The double occupancy of C5 in isothiazole from density matrices under an energy cap

Isothiazole, C₃H₃NS, is the planar ring S–N–CH–CH–CH, numbered 1 to 5 in that order. The ring atoms lie on a circle in the yz plane, with z pointing from its centre to S1 and numbers increasing from +z towards +y, and outside bonds are radial. It has S1–N2 = 1.67, N2–C3 = 1.32, C3–C4 = 1.43, C4–C5 = 1.38, C5–S1 = 1.72 and C–H = 1.09 Å. Ĥ is the Coulomb Hamiltonian of 6 π electrons (38 more are frozen) in 5 orbitals: π₁² π₂² π₃² of Hartree–Fock (RHF) in cc-pVDZ, and the 2 virtual π combinations closest to the STO-3G space. Its rounded integrals define a finite-basis problem, not the continuum one. Energies are in mEh, with totals counted from E(RHF) = −567.306 Eh. The Fock levels are π₁ −558, π₂ −375 (36% on C5), π₃ −352 (50% on S1), π₄ 188 (33% on C5) and π₅ 335 (38% on C4). Percentages are uncertified weights of orbitals on atoms and, below, of vectors in excitations i → a of the RHF determinant (only the largest are listed).

ψ is the lowest of 50 ¹A′ states (in Cs), and A is the double occupancy of C5, n↑n↓ in its atomic π orbital. Operators are projected on these states. Atomic orbitals are the valence STO-3G functions, projected on the active orbitals and Löwdin-orthogonalized. Enclose ⟨A⟩ in ψ by semidefinite programs over the 190 elements of the one- and two-electron density matrices, given the electron number N, the spin S and an upper bound U on the energy. Bounds are rounded outwards. Widths are taken from the printed bounds; other table entries, intermediate steps and diagnostics use unrounded values.

On the ¹A′ states, verified factorizations give A₋ = 0 ≤ A ≤ A₊ = 1. Every state has ⟨O†O⟩ ≥ 0 for O ~ aa (D), a†a† (Q) and a†a (G), and ⟨O†O + OO†⟩ ≥ 0 for aaa (T1) and a†aa (T2). For O ~ a†a that keep its spin and spatial symmetry, the eigenstate ψ also obeys 10 Brillouin equations ⟨[Ĥ, O]⟩ = 0 (B) and, being the lowest, stability, ⟨[O†, [Ĥ, O]]⟩ ≥ 0 (St). So ⟨A⟩ lies between the extremes of A over all density matrices that pass these tests and have ⟨Ĥ⟩ ≤ U; no gap is needed. With U = −49.83, from full CI, verified dual solutions give these intervals, whose widths are in units of 0.0646, the distance from RHF's 0.2611 to the uncertified true 0.1965:
conditions | largest block | seconds | energy ≥ | ⟨A⟩ | width
D and occupations ≤ 2 | 15 | 0.076 | −1033 | [A₋, 1.81] | 28
DQ | 15 | 0.12 | −92 | [0.03, 0.45] | 6.5
DQG | 25 | 0.21 | −52.8 | [0.13, 0.26] | 2.0
DQG + B | 25 | 0.22 | −52.8 | [0.167, 0.223] | 0.87
DQG + T1 + T2 | 125 | 1.8 | −49.841 | [0.1930, 0.2000] | 0.11
DQG + T1 + T2 + B | 125 | 2.3 | −49.841 | [0.1948, 0.1982] | 0.053

B removes 57% of the DQG width. It cannot raise the energy bound, since the relaxed set is closed under orbital rotations. T1 and T2 take the distance from that bound to U from 2.97 to 0.011, for which a square-root law predicts a width of 0.13×√(0.011/2.97) ≈ 0.0079; it is 0.007. Keeping occupations between 0 and 2, DQG + B gives [0.161, 0.227] without D, [0.13, 0.25] without Q and [0.09, 0.32] without G.

On states of this N and S, with the squares O†O sorted by O's spin, the DQG certificates read, with rounded multipliers, A − 0.13 ⪰ 0.00885(U − Ĥ) + squares, whose mean in ψ includes 30% from singlet Q, 27% from singlet G and 20% from triplet G; and 0.26 − A ⪰ 0.0110(U − Ĥ) + squares, whose mean in ψ includes 30% from singlet G, 30% from singlet Q and 20% from triplet G. DQG's extreme one-electron density matrices (uncertified) differ most in:
element | at the minimum | in ψ | at the maximum
π₂–π₄ | −0.037 | 0.023 | 0.085
π₁–π₄ | 0.044 | 0.010 | −0.028
π₂–π₅ | 0.043 | 0.013 | −0.022
π₁–π₅ | −0.008 | 0.006 | 0.027
The minimum has |⟨[Ĥ, O]⟩| = 65 for the rotation of π₂ into π₄, and a violated doublet T2 condition, led by a†(π₂) a(π₃) a(π₄). The maximum has |⟨[Ĥ, O]⟩| = 67 for the rotation of π₂ into π₄, and a violated doublet T2 condition, led by a†(π₂) a(π₃) a(π₄).

Looser caps give these intervals, beside the extremes over genuine states under the same cap:
cap U | all ¹A′ states (uncertified) | DQG | DQG + B | DQG + B + St
none | – | [A₋, A₊] | [A₋, 1.00] | [A₋, 0.72]
0 (RHF) | [0.02, 0.48] | [0.01, 0.49] | [0.08, 0.34] | [0.08, 0.34]
−48.2 (CISD) | [0.155, 0.242] | [0.12, 0.28] | [0.160, 0.230] | [0.160, 0.230]
−49.83 (full CI) | [0.1938, 0.1992] | [0.13, 0.26] | [0.167, 0.223] | [0.167, 0.223]

Under the RHF and CISD caps, DQG + B gives a narrower interval than perfect knowledge of which density matrices belong to states would. With no cap, B and St leave 72% of DQG's interval, and B alone 100%. The RHF value, 0.26107, is first excluded by DQG, and DQG + T1 + T2 + B proves that correlation in this space lowers ⟨A⟩ by 0.0628 to 0.0663.